Quantum Max Cut on a graph with 10 vertices and 18 edges, with weights

On 10 qubits, hᵢⱼ = (1 − SWAPᵢⱼ)/2 projects on a singlet. Bound the top eigenvalue λ of Σ w hᵢⱼ over the 18 edges:
w = 3 on 4–5, 6–10
w = 2 on 1–3, 2–3, 4–10, 5–6, 7–8, 7–9
w = 1 on 1–2, 1–5, 2–5, 3–4, 3–10, 5–7, 6–7, 8–9, 8–10, 9–10

Bounds are rounded outwards (lower ones down, upper ones up). Percentages come from the printed bounds, and the share of λ that the matching achieves is rounded down.

Any state's score bounds λ from below. A maximum cut, {1,2,4,6,8,9} | {3,5,7,10}, misses 1–2, 3–10, 5–7, 8–9, and scores 24/2 as a product state. Singlets on the matching 1–3, 4–5, 6–10, 7–9 leave 1/4 on the other edges, and score 10 + 18/4 = 14.5.

From above, a star of d edges has Σh ≤ (d+1)/2, so the positive parts of 2⟨h⟩ − 1 form a fractional matching. Its dual, yᵢ + yⱼ ≥ w with y = 3 on {5}, 2 on {10}, 3/2 on {3,7}, 1 on {6} and 1/2 on {1,2,8,9} (0 elsewhere), gives λ ≤ (28 + 11)/2 = 19.5.

Squares of Hermitian operators are nonnegative, and expand by h² = h and {hᵢⱼ, hᵢₖ} = (hᵢⱼ + hᵢₖ − hⱼₖ)/2. Images are under the 8 symmetries generated by (8 9), (1 2) and (1 8)(2 9)(3 7)(4 6)(5 10).
  (10 − 6(h₁,₃ + h₂,₃) − 2h₃,₄ − h₃,₁₀)² = 100 − 57(h₁,₃ + h₂,₃) − 23h₃,₄ − 12h₃,₁₀ − 18h₁,₂ − 6(h₁,₄ + h₂,₄) − 3(h₁,₁₀ + h₂,₁₀) − h₄,₁₀, weight 6, 2 images
  (6 − 2h₃,₄ − 4h₄,₅ − 3h₄,₁₀)² = 36 − 13h₃,₄ − 22h₄,₅ − 18h₄,₁₀ − 4h₃,₅ − 3h₃,₁₀ − 6h₅,₁₀, weight 6, 2 images
  (5 − (h₁,₅ + h₂,₅ + h₅,₇) − 3h₄,₅ − 2h₅,₆)² = 25 − 5.5(h₁,₅ + h₂,₅ + h₅,₇) − 13.5h₄,₅ − 10h₅,₆ − 0.5(h₁,₂ + h₁,₇ + h₂,₇) − 1.5(h₁,₄ + h₂,₄ + h₄,₇) − (h₁,₆ + h₂,₆ + h₆,₇) − 3h₄,₆, weight 11, 2 images
  (9 − 2(h₁,₅ + h₂,₅) − 6h₄,₅ − 3h₅,₆ − h₅,₇)² = 81 − 20(h₁,₅ + h₂,₅) − 48h₄,₅ − 28.5h₅,₆ − 10.5h₅,₇ − 2h₁,₂ − 6(h₁,₄ + h₂,₄) − 3(h₁,₆ + h₂,₆ + h₄,₇) − (h₁,₇ + h₂,₇) − 9h₄,₆ − 1.5h₆,₇, weight 9, 2 images
  (3 − 2(h₁,₂ + h₁,₃ + h₂,₃))² = 9 − 6(h₁,₂ + h₁,₃ + h₂,₃), weight 23, 2 images
The weighted sum is ≥ 0, with constant 2×6×100 + 2×6×36 + 2×11×25 + 2×9×81 + 2×23×9 = 4054. Dropping non-edges, each coefficient of −h should reach 240w:
  1–2, 8–9: 6×18 + 11×0.5 + 9×2 + 23×6 = 269.5
  1–3, 2–3, 7–8, 7–9: 6×57 + 23×6 = 480
  1–5, 2–5, 8–10, 9–10: 11×5.5 + 9×20 = 240.5
  3–4, 6–7: 6×23 + 6×13 + 11×1 + 9×1.5 = 240.5
  3–10, 5–7: 6×12 + 6×3 + 11×5.5 + 9×10.5 = 245
  4–5, 6–10: 6×22 + 11×13.5 + 9×48 = 712.5, short by 7.5 each
  4–10, 5–6: 6×1 + 6×18 + 11×10 + 9×28.5 = 480.5
Since h ≤ 1, λ ≤ (4054 + 15)/240 < 16.9542.

Diagonalization certifies 16.14094 ≤ λ ≤ 16.14095. Measured from the lower end, the stars are 21% off and these squares 5.0%. At level k of a hierarchy, a semidefinite program finds the best sum of squares of degree-k polynomials in Paulis or swaps:
  Pauli level 1 (17 moments): λ ≤ 22.0011, 36% off
  swap level 1 (175 moments): λ ≤ 16.2168, 0.47% off
  Pauli level 2 (175 moments, 0.1 s): λ ≤ 16.1754, 0.21% off
  swap level 1 plus products of two edges (590 moments, 0.8 s): λ ≤ 16.14095, <0.001% off

Uncertified ⟨h⟩ at swap level 1 (in brackets, the top eigenstate), for one edge of each symmetry class: 0.03 (0.00) on 1–2, 0.73 (0.74) on 1–3, 0.46 (0.45) on 1–5, 0.42 (0.41) on 3–4, 0.23 (0.21) on 3–10, 0.83 (0.84) on 4–5, 0.55 (0.54) on 4–10.

Total spin 5 scores 0. For each lower total spin S, the top eigenvalue, and its bound from swap level 1 with ⟨hS²⟩ = S(S+1)⟨h⟩ imposed:
  S = 4, irrep [9,1], dimension 10 − 1 = 9: x/2 ≈ 6.118, where x² − 20x + 95 = 0; bound 6.119
  S = 3, irrep [8,2], dimension 45 − 10 = 35: 10.319; bound 10.606
  S = 2, irrep [7,3], dimension 120 − 45 = 75: 13.368; bound 14.166
  S = 1, irrep [6,4], dimension 210 − 120 = 90: 16.141; bound 16.214
  S = 0, irrep [5,5], dimension 252 − 210 = 42: 16.035; bound 16.087
Only S = 1 has a bound reaching λ.

By the printed squares alone, the matching achieves 14.5/16.9542 ≥ 85.5% of λ.